Where Temple's bound loses for ¹A₁, ³A₁ and ³E in HeH₃³⁺ (regular tetrahedron, R = 1 bohr)

Two electrons move in the continuum around fixed nuclei: He, H(1), H(2) and H(3) form a regular tetrahedron of edge R, where R = 1. In atomic units Ĥ = h₁ + h₂ + 1/r₁₂, with h = −∇²/2 − 2/r_He − 1/r_H(1) − 1/r_H(2) − 1/r_H(3). Energies omit the nuclear repulsion, 3·1/1 + 3·2/1 = 9. The point group is C3v, with He at (0, 0, 0.49), H(1) at (0.58, 0, −0.33), H(2) at (−0.29, 0.50, −0.33) and H(3) at (−0.29, −0.50, −0.33). In each of the sectors ¹A₁ (totally symmetric), ³A₁ and ³E (transforming like x), the levels are E₀ ≤ E₁ ≤ …, with each multiplet counted once. How is a trial function's residual spread over kinetic energy, and what does weighting it gain?

Bounds are rounded outwards (lower ones and ρ down, upper ones up), and gaps and percentages come from the printed numbers. Gaps, w and w·m are rounded up, and shares of ‖r‖² down.

Certified lower bounds on the levels of h include −5.242 (1a₁), −3.092 (2a₁), −2.690 (1e), −1.951 (3a₁), −1.437 (4a₁), −1.408 (2e) and −1.355 (3e). Their sums bound the levels of Ĥ, as the repulsion is positive. Bazley's projection, 1/r₁₂ ≥ (Q r₁₂ Q)⁻¹ with Q spanned by the pairs of 39 orbitals, restores part of it:

sector | some low configurations without repulsion | Bazley's E₀ ≥ | Bazley's E₁ ≥
¹A₁ | (1a₁)² −10.484, 1a₁ 2a₁ −8.334, 1a₁ 3a₁ −7.193 | −9.307 | −7.290
³A₁ | 1a₁ 2a₁ −8.334, 1a₁ 3a₁ −7.193, 1a₁ 4a₁ −6.679 | −7.579 | −6.658
³E | 1a₁ 1e −7.932, 1a₁ 2e −6.650, 1a₁ 3e −6.597 | −7.215 | −6.166

For a normalized ψ of K symmetrized correlated Gaussians, λ = ⟨Ĥ⟩ is an upper bound and r = (Ĥ − λ)ψ is the residual. If λ < ρ ≤ E₁, then (Ĥ − E₀)(Ĥ − ρ) ≥ 0, which gives Temple's E₀ ≥ λ − ‖r‖²/(ρ − λ). Even with half its kinetic energy, h is certified to stay above −7.3. So with T the electrons' kinetic energy and any s > 0, Ĥ + c ≥ (T + s)/2 for c = 14.6 + s/2. Dividing the product by Ĥ + c discounts the residual's short wavelengths, and gives the weighted bound E₀ ≥ λ − μ(ρ + c)/(ρ − λ) for a certified μ ≥ 2⟨r|(T + s)⁻¹|r⟩. Both norms are rounded up far enough to cover the rounding of λ.

Both norms come from m(t) = ⟨r|exp(−tT)|r⟩, in which kinetic energies above about 1/t are damped: ‖r‖² = m(0), and μ must be at least 2∫exp(−st)m(t)dt over t > 0. That integrand is convex, so trapezoids overestimate it, and any μ ≥ Σ w·m will do. The weight w is exp(−st) times the lengths of the intervals beside t, with 2/s for the unbounded one. Each sector's first table has m for several bases, and that sum for the largest, all rounded up. Its second compares some smaller bases' gaps with their error, estimated by the height δ of their λ above the best one.

¹A₁ has ρ = −7.29, s = 2 and c = 15.6:

t | m, K = 8 | m, K = 32 | m, K = 128 | w | w·m
0 | 3.25 | 0.640 | 0.125 | 5.00×10⁻⁶ | 6.25×10⁻⁷
5×10⁻⁶ | not computed | not computed | 0.0112 | 2.00×10⁻⁵ | 2.24×10⁻⁷
2×10⁻⁵ | not computed | not computed | 0.00404 | 9.50×10⁻⁵ | 3.84×10⁻⁷
0.0001 | not computed | 0.0986 | 0.00119 | 0.000480 | 5.72×10⁻⁷
0.0005 | 1.14 | 0.0387 | 0.000322 | 0.00190 | 6.12×10⁻⁷
0.002 | 0.470 | 0.0148 | 0.000112 | 0.00947 | 1.07×10⁻⁶
0.01 | 0.151 | 0.00359 | 2.97×10⁻⁵ | 0.0471 | 1.40×10⁻⁶
0.05 | 0.0322 | 0.000631 | 5.67×10⁻⁶ | 0.172 | 9.76×10⁻⁷
0.2 | 0.00412 | 7.39×10⁻⁵ | 6.89×10⁻⁷ | 0.637 | 4.39×10⁻⁷
1 | 0.000201 | 3.81×10⁻⁶ | 2.84×10⁻⁸ | 0.244 | 6.93×10⁻⁹

The sum is at most 6.31×10⁻⁶. With μ = 6.31×10⁻⁶ and λ = −9.2456531 the gap is 6.31×10⁻⁶·8.31/1.9556531 ≤ 0.0000269, against Temple's 0.125/1.9556531 ≤ 0.0640. So E₀ ∈ [−9.2456800, −9.2456531].

K | λ | δ | ‖r‖² | μ | Temple gap/δ | weighted gap/δ
2 | −9.125 | 0.121 | 7.87 | 0.264 | 35 | 9.9
4 | −9.211 | 0.0347 | 5.33 | 0.0850 | 80 | 11
8 | −9.2353 | 0.0104 | 3.25 | 0.0237 | 161 | 9.7
16 | −9.2436 | 0.00205 | 1.45 | 0.00552 | 362 | 11
32 | −9.24542 | 0.000233 | 0.640 | 0.000652 | 1405 | 12

³A₁ has ρ = −6.658, s = 5 and c = 17.1:

t | m, K = 8 | m, K = 32 | m, K = 128 | w | w·m
0 | 3.69 | 0.848 | 0.143 | 5.00×10⁻⁶ | 7.15×10⁻⁷
5×10⁻⁶ | not computed | not computed | 0.0205 | 2.00×10⁻⁵ | 4.10×10⁻⁷
2×10⁻⁵ | not computed | not computed | 0.00795 | 9.50×10⁻⁵ | 7.56×10⁻⁷
0.0001 | not computed | 0.207 | 0.00235 | 0.000480 | 1.13×10⁻⁶
0.0005 | 1.68 | 0.0808 | 0.000737 | 0.00190 | 1.41×10⁻⁶
0.002 | 0.833 | 0.0261 | 0.000305 | 0.00941 | 2.88×10⁻⁶
0.01 | 0.300 | 0.00755 | 0.000103 | 0.0457 | 4.71×10⁻⁶
0.05 | 0.0827 | 0.00163 | 2.14×10⁻⁵ | 0.148 | 3.17×10⁻⁶
0.2 | 0.0141 | 0.000235 | 3.13×10⁻⁶ | 0.203 | 6.36×10⁻⁷

The sum is at most 1.59×10⁻⁵. With μ = 1.59×10⁻⁵ and λ = −7.565195 the gap is 1.59×10⁻⁵·10.442/0.907195 ≤ 0.000184, against Temple's 0.143/0.907195 ≤ 0.158. So E₀ ∈ [−7.565379, −7.565195].

K | λ | δ | ‖r‖² | μ | Temple gap/δ | weighted gap/δ
1 | −7.108 | 0.457 | 8.49 | 0.549 | 41 | 28
2 | −7.343 | 0.222 | 7.70 | 0.274 | 51 | 19
4 | −7.495 | 0.0702 | 6.18 | 0.129 | 105 | 23
8 | −7.542 | 0.0232 | 3.69 | 0.0418 | 180 | 21
16 | −7.5613 | 0.00390 | 2.12 | 0.00816 | 602 | 24

³E has ρ = −6.166, s = 5 and c = 17.1:

t | m, K = 8 | m, K = 32 | m, K = 128 | w | w·m
0 | 2.70 | 0.724 | 0.113 | 2.00×10⁻⁵ | 2.26×10⁻⁶
2×10⁻⁵ | not computed | not computed | 0.0134 | 0.000100 | 1.34×10⁻⁶
0.0001 | not computed | 0.185 | 0.00480 | 0.000480 | 2.31×10⁻⁶
0.0005 | 1.34 | 0.0625 | 0.00177 | 0.00190 | 3.37×10⁻⁶
0.002 | 0.673 | 0.0267 | 0.000743 | 0.00941 | 7.00×10⁻⁶
0.01 | 0.226 | 0.00821 | 0.000261 | 0.0457 | 1.20×10⁻⁵
0.05 | 0.0593 | 0.00147 | 5.38×10⁻⁵ | 0.148 | 7.97×10⁻⁶
0.2 | 0.00779 | 0.000208 | 6.94×10⁻⁶ | 0.203 | 1.41×10⁻⁶

The sum is at most 3.77×10⁻⁵. With μ = 3.77×10⁻⁵ and λ = −7.202954 the gap is 3.77×10⁻⁵·10.934/1.036954 ≤ 0.000398, against Temple's 0.113/1.036954 ≤ 0.109. So E₀ ∈ [−7.203352, −7.202954].

K | λ | δ | ‖r‖² | μ | Temple gap/δ | weighted gap/δ
1 | −6.926 | 0.277 | 4.86 | 0.336 | 23 | 17
2 | −7.063 | 0.140 | 4.76 | 0.181 | 38 | 16
4 | −7.142 | 0.0610 | 3.52 | 0.0990 | 59 | 18
8 | −7.186 | 0.0170 | 2.70 | 0.0310 | 156 | 20
16 | −7.1993 | 0.00365 | 1.45 | 0.00787 | 384 | 23

At most 2.72 m(t) of ‖r‖² can lie at kinetic energies T < 1/t, so the rest lies higher. That share is shown for the largest basis, using a lower bound on its ‖r‖². The table also gives the factors by which the error and the two norms fall as K grows, and the enclosure's width relative to the ionization energy (the ion's ground energy, from a separate trial function, less this level's upper bound: −5.241 + 9.245 = 4.004 for ¹A₁, −5.241 + 7.565 = 2.324 for ³A₁, −5.241 + 7.202 = 1.961 for ³E).

sector | share of ‖r‖² | K | δ falls by | μ by | ‖r‖² by | width | seconds for the largest basis
¹A₁ | 1 − 2.72·0.0112/0.124 ≥ 75% at T > 200000 | 8 → 32 | 45 | 36 | 5.1 | 0.00067% | 65
³A₁ | 1 − 2.72·0.00795/0.142 ≥ 84% at T > 50000 | 4 → 16 | 18 | 16 | 2.9 | 0.0079% | 61
³E | 1 − 2.72·0.00480/0.112 ≥ 88% at T > 10000 | 4 → 16 | 17 | 13 | 2.4 | 0.020% | 53